Bounds on ground-state correlations in the spinless t–V model on the edge-centred cubic lattice at n = 1/2

Spinless fermions move on an infinite three-dimensional lattice with sites A, B, C and D in each cell. Each cell's bonds, with the far end's cell offset in brackets, are A–B, A–C, A–D, B–A(1,0,0), C–A(0,1,0), D–A(0,0,1). Coordination numbers are 6 for A, and 2 for B, C and D.

  H = Σ_bonds [−t T_ij + V q_i q_j],

with T_ij = c†_i c_j + h.c. and q_i = n_i − ½. Here t = 1 and V = 1.5. There are n = 1/2 fermions per site, or 2 per cell, and e is the ground-state energy per site. What can be proved about ⟨q(A000) q(B000)⟩ and ⟨T(A000,B000)⟩ and about other local means, in any ground state averaged over the translations and point symmetries of H? Sites are named by position, so B100 is site B of cell (1,0,0).

Bounds and proved ranges are rounded outwards (lower ends down, upper ends up). Percentages and ratios come from the printed numbers.

Averaging also over the particle–hole symmetry changes none of the means bounded here. The state's expectation values (moments) have the given density, and obey four more kinds of constraint. Minimizing and maximizing a mean over all symmetric moments that do so is a semidefinite program, whose dual certifies the range.

Positivity: ⟨O†O⟩ ≥ 0 for every O on one bond, and for all linear combinations of the following. Operators are taken from windows: those of radius 0 to 4, counted in bonds, around the site A000 hold 1, 7, 13, 43 and 61 sites. The largest supplies c_i. That of radius 3 supplies n_i; c†_i c_j; c_i c_j; q_i c_j. Here a pair i, j is a bond. Adjoints are included. Positivity is also imposed for all O on the sites B011 C101 D110 A111 B111 C111 D111. These involve 232 moments and give e ≥ −0.84195.

Energy: a ground state lies below every trial state. Uncorrelated sites, filled at random, have energy 0. A Hartree–Fock state in a doubled cell (densities that differ by up to 0.80 on equivalent sites) gives e ≤ −0.73976. Separate rods holding 5/6 of the bonds, in matrix-product states of bond dimension 50, give e ≤ −0.69543. Large domains of trial states with densities 1/4 and 3/4 give e ≤ −0.83474. So the moments' energy is held below −0.83474.

Stationarity: ⟨[H, O]⟩ = 0 for every number-conserving O. A search among O of low degree gave four independent equations with no new moments, raising the bound to −0.84159.

Stability: the state is a ground state of H − μN for some chemical potential μ, so ⟨O†[H − μN, O]⟩ ≥ 0. This is imposed for linear combinations of one-site operators from the window of radius 3. Particle–hole symmetry allows μ = 0, so they may add or remove particles. For Hermitian O it is the sum rule ⟨[O, [H, O]]⟩ ≥ 0:
  O = q(A000) gives 6⟨T(A000,B000)⟩ ≥ 0.

The table has the proved ranges as constraints are added, and then as some are weakened again.
constraints | ⟨q(A000) q(B000)⟩ | ⟨T(A000,B000)⟩ | seconds
single bonds and energy | −0.2500 to −0.0161 | 0.1814 to 1.0000 | <0.1
positivity and energy | −0.1896 to −0.1425 | 0.2721 to 0.3427 | 4
+ stationarity | −0.1748 to −0.1543 | 0.2943 to 0.3249 | 3
+ stability | −0.1748 to −0.1543 | 0.2943 to 0.3249 | 4
all four, with the mean-field ceiling −0.73976 | −0.1889 to −0.0734 | 0.2099 to 0.3831 | 4
no energy ceiling | −0.1889 to −0.0360 | 0.0732 to 0.3987 | 4
no energy ceiling and no stability | −0.1889 to 0.2500 | −0.3987 to 0.3987 | 3
For ⟨q(A000) q(B000)⟩, stationarity narrows the range by 56%. With no ceiling it is 7.5 times as wide, and there stability cuts 65% of the range. For ⟨T(A000,B000)⟩, stationarity narrows the range by 57%. With no ceiling it is 11 times as wide, and there stability cuts 59% of the range.

With all constraints, the proved ranges are these, beside uncertified values.
mean | bonds apart | proved range | best trial state | mean field
⟨T(A000,B000)⟩ | 1 | 0.2943 to 0.3249 | 0.3057 | 0.3595
⟨q(A000) q(B000)⟩ | 1 | −0.1748 to −0.1543 | −0.1672 | −0.0891
⟨q(B000) q(C000)⟩ | 2 | 0.179 to 0.202 | 0.195 | 0.052
⟨q(A000) q(A001)⟩ | 2 | 0.068 to 0.124 | 0.106 | 0.015
⟨q(B000) q(B100)⟩ | 2 | 0.170 to 0.204 | 0.195 | 0.087

The ranges prove, for instance, ⟨q(B000) q(C000)⟩ > ⟨q(A000) q(A001)⟩ and ⟨q(B000) q(B100)⟩ > ⟨q(A000) q(A001)⟩. They exclude the mean-field value of ⟨T(A000,B000)⟩, ⟨q(A000) q(B000)⟩, ⟨q(B000) q(C000)⟩, ⟨q(A000) q(A001)⟩ and ⟨q(B000) q(B100)⟩. The energy itself is known to 0.82% of the 0.83474 gained over the uncorrelated sites: −0.84159 ≤ e ≤ −0.83474.